Bosons with density-assisted hopping on the two-leg ladder at filling 1/2

Each site of the infinite two-leg ladder holds any number of bosons, n = b†b. A site has 2 leg bonds and 1 rung bond.
H = −Σ_leg K_ij − ¼ Σ_rung K_ij + Σ u_i, with K_ij = b_i†b_j + ½b_i†(n_i + n_j)b_j + h.c. and u = 5n(n − 1).
Bound e, the lowest energy per site at mean density ⟨n⟩ = 1/2.

Bounds and percentage ranges are rounded outwards (lower ends down, upper ends up). Gaps and other percentages come from the printed numbers.

Anderson's bound writes H as a sum of overlapping cluster Hamiltonians h, each at least its lowest level. A chemical potential handles the density: replacing u by v = u + 1.2n shifts e by 0.6. Each h conserves N = Σ n, so small N can be diagonalized (levels at or near the minimum are rounded down, to certified floors). For the tail of large N, h is bounded by a sum of one-site floors, since K_ij ≤ κ_i + κ_j with κ = ½n + n².
A leg bond has h = −K₁₂ + (4/9)(v₁ + v₂). On |1, 1⟩, |2, 0⟩ (symmetrized) it is [16/15, −3; −3, 248/45]. For N = 0…3 the lowest levels are 0, −0.4667, −0.445, 1.172. For whole n the floor is (11/9)n² − (197/90)n ≥ 2n − 157/45 on each end, so h ≥ 2N − 314/45, which is at least 1.0222 from N = 4 on.
A rung bond has 1/4 times the h of a leg bond.
So e ≥ −0.6 − 0.4667 + 1/2 × (−0.1167) ≥ −1.126.

For the star of bonds around a site, let h be 0.53u + 0.85n at the centre, plus the mean of 0.43u + 0.78n − K over its 2 leg neighbours, plus 0.04u + 0.11n − 0.125K for its rung neighbour. For N = 0…5 the lowest levels are 0, −0.145, −0.1514, −0.069, 0.189, 0.621, and none is below 1.287 from there to N = 8. For whole n the floor is 1.525n² − 2.3625n ≥ 0.7n − 1.5375 on the centre, 0.575n² − 0.935n ≥ 0.7n − 1.06 on each of 2 tips and 0.075n² − 0.1525n ≥ 0.7n − 2.415 on one tip, so h ≥ 0.7N − 6.0725, which is at least 0.2275 from N = 9 on. The stars add up to H with u replaced by u + 1.74n, so e ≥ −0.87 − 0.1514 ≥ −1.022.

Trial states bound e from above. The best Gutzwiller product of one-site states that was found has probabilities P(0), P(1), … ≈ 0.531, 0.438, 0.030, 0.001, <0.001, … with |⟨b⟩| = 0.65. From its unrounded amplitudes, on-site energy 0.3194 and hopping −1.218 give e ≤ −0.898. Products of clusters of 2 sites, holding 1/2 of the leg bonds, give −0.913. Matrix-product states of bond dimension 2, 4, 8 and 12 give −0.925, −0.945, −0.947 and −0.948.

In the table, a cluster's bonds first have equal weights within a class, each with its share of its ends. Then each u, n and bond gets its own weight. The chemical potential is optimized for every entry. Sectors up to the listed N are certified one by one, on symmetric states, which hold the lowest level by Perron–Frobenius. A double star is a bond and every bond that touches it. 'With all neighbours' adds every adjacent site, and all bonds among them. A ball of radius 2 has the sites within two steps of one, and their bonds. Gaps from the reweighted bounds to −0.948 are relative to T = 1.18, the size of the hopping energy in the matrix-product state.
clusters | sites | N ≤ | states in the largest sector | e ≥ (equal) | e ≥ (reweighted) | gap | seconds
bonds | 2, 2 | 24 | 13 | −1.126 | −1.126 | 15% | 0.3
stars | 4 | 8 | 95 | −1.022 | −1.022 | 6.3% | 0.2
4-rings | 4 | 8 | 45 | −1.055 | −1.055 | 9.1% | 0.04
double stars | 6, 6 | 12 | 3108 | −1.000 | −0.991 | 3.6% | 0.9
two 4-rings on one bond | 6 | 12 | 1596 | −1.001 | −0.999 | 4.3% | 0.3
bonds with all neighbours | 6, 6 | 12 | 3108 | −1.002 | −0.991 | 3.6% | 1
balls of radius 2 | 8 | 15 | 85602 | −0.983 | −0.977 | 2.5% | 28
4-rings with all neighbours | 8 | 15 | 42636 | −0.984 | −0.979 | 2.6% | 9

Once averaged over the lattice's symmetries, a state has the same ⟨n⟩, ⟨u⟩ and ⟨K⟩ throughout each class, and reweighting exploits that. The optimum of the equally weighted balls of radius 2 has these uncertified averages:
part | averages | its best share of the class's u or K
α: 1 site of degree 3 | ⟨n⟩ = 0.49, ⟨u⟩ = 0.214 | 0.33
β: 2 sites of degree 3 | ⟨n⟩ = 0.50, ⟨u⟩ = 0.207 | 0.44
γ: 1 site of degree 3 | ⟨n⟩ = 0.51, ⟨u⟩ = 0.204 | 0.06
δ: 2 sites of degree 1 | ⟨n⟩ = 0.51, ⟨u⟩ = 0.176 | 0.12
ε: 2 sites of degree 2 | ⟨n⟩ = 0.49, ⟨u⟩ = 0.193 | 0.05
2 leg bonds α–β | ⟨K⟩ = 1.04 | 0.65
1 rung bond α–γ | ⟨K⟩ = 0.96 | 0.56
2 leg bonds β–δ | ⟨K⟩ = 1.08 | 0.29
2 rung bonds β–ε | ⟨K⟩ = 0.96 | 0.44
2 leg bonds γ–ε | ⟨K⟩ = 1.07 | 0.06
After reweighting, ⟨u⟩ = 0.213 on sites, ⟨K⟩ = 1.06 on leg bonds and ⟨K⟩ = 1.00 on rung bonds. Leaving the weights of n, of u or of the bonds unoptimized gives −0.981, −0.983 or −0.983. With all weights free, also making equivalent sites agree on every P(n) up to n = 4 adds nothing visible. At the reweighted optimum (−0.977) the 8-site cluster has N = 4, and P(n) ≈ 0.521, 0.458, 0.021, <0.001, … on a site of degree 3, against 0.523, 0.454, 0.023, <0.001, … in the matrix-product state. Thus −0.977 ≤ e ≤ −0.948, and the Gutzwiller bound is too high by 4.2% to 6.7% of T.

With the hopping scaled by s, using reweighted bonds with all neighbours:
s | e ≥ | Gutzwiller e ≤ | its largest |⟨b⟩|
1/4 | −0.203 | −0.159 | 0.54
1/2 | −0.439 | −0.362 | 0.59
3/4 | −0.704 | −0.610 | 0.63
5/4 | −1.298 | −1.217 | 0.67
As e is concave in s, the true hopping energy at s = 1 is at least (−1.298 + 0.948)/0.25 = −1.4 and at most (−0.948 + 0.439)/0.5 = −1.018.